Five particles with a power-law potential: the lowest level of each permutation symmetry

Five particles of equal mass move in the three-dimensional continuum at zero total momentum, with H = Σpᵢ²/2m + Σv(rᵢⱼ) over 10 pairs and v(r) = r³. Units are ħ = m = 1. Functions of their positions are sorted by Young diagrams, from the symmetric [5] to the antisymmetric [1,1,1,1,1]. Bound the bottom E of the spectrum for each diagram. Which orderings follow?

Bounds and ranges are rounded outwards (lower ends down, upper ends up). Gaps come from the printed numbers.

Pairs. At zero total momentum H is the sum over pairs of ap² + v with a = 2/5 (Hall–Post), so an even pair is above that operator's lowest even level, and an odd pair above its lowest odd one. These are at least 1.991 and 3.573. On average, even pairs outnumber odd ones by the diagram's content, Σ(column − row).
Stars. H is also half the sum, over each choice of a central particle, of the others moving independently around it in ap² + v with a = 1/4 (Lévy-Leblond). They must fill its levels as if each column of the diagram were one kind of fermion. Let Fₙ be the sum of the lowest n states; labels such as 1p count the levels within a partial wave. A column of length n then contributes [(5 − n)Fₙ + nFₙ₋₁]/2. The lowest states are at or above 1.501 (1s) and 2.695 (1p ×3).
diagram | content | even, odd pairs | pairs: E ≥
[5] | 10 | 10, 0 | 19.91
[4,1] | 5 | 7.5, 2.5 | 23.86
[3,2] | 2 | 6, 4 | 26.23
[3,1,1] | 0 | 5, 5 | 27.82
[2,2,1] | −2 | 4, 6 | 29.40
[2,1,1,1] | −5 | 2.5, 7.5 | 31.77
[1,1,1,1,1] | −10 | 0, 10 | 35.73
Stars beat pairs for none of these; for [1,1,1,1,1] they give 2.5 F₄ ≥ 23.96.

Upper bounds come from one determinant for each column, a product that has exactly that symmetry because the columns fill nested sets of oscillator orbitals, the lowest being exp(−r²/2s), filled in the order x, y, z, xx, xy, xz, yy, …. With Q quanta, their internal kinetic energy is (Q + 6)/2s, and their potential energy is a sum of Talmi integrals Iₖ, the means of v in the densities r²ᵏ exp(−r²/2s). As v is convex in r², any tangent α + λr² lies below it, and that solvable problem bounds E from the same side (envelope theory). The gap to the best lower bound is relative to the trial state's kinetic energy.
diagram | Q | ⟨V⟩ | s | E ≤ | envelope: E ≥ | gap
[5] | 0 | 10I₀ | 0.25 | 19.98 | 18.40 | 0.58%
[4,1] | 1 | (15/2)I₀ + (5/2)I₁ | 0.243 | 23.97 | 22.13 | 0.76%
[3,2] | 2 | (23/4)I₀ + (7/2)I₁ + (3/4)I₂ | 0.238 | 28.04 | 25.98 | 11%
[3,1,1] | 2 | 5I₀ + 5I₁ | 0.239 | 27.93 | 25.98 | 0.66%
[2,2,1] | 3 | (7/2)I₀ + (11/2)I₁ + I₂ | 0.234 | 32.02 | 29.93 | 11%
[2,1,1,1] | 3 | (5/2)I₀ + (15/2)I₁ | 0.235 | 31.88 | 29.93 | 0.57%
[1,1,1,1,1] | 5 | (81/8)I₁ − (11/4)I₂ + (21/8)I₃ | 0.227 | 40.42 | 38.08 | 9.7%

What follows. The bounds order 19 of the 21 pairs of diagrams, through chains of these steps: [5] is below [4,1]; [4,1] is below [3,2] and [3,1,1]; [3,2] and [3,1,1] are below [2,2,1] and [2,1,1,1]; [2,2,1] and [2,1,1,1] are below [1,1,1,1,1]. The step from [5] to [4,1] costs between 3.88 and 4.06.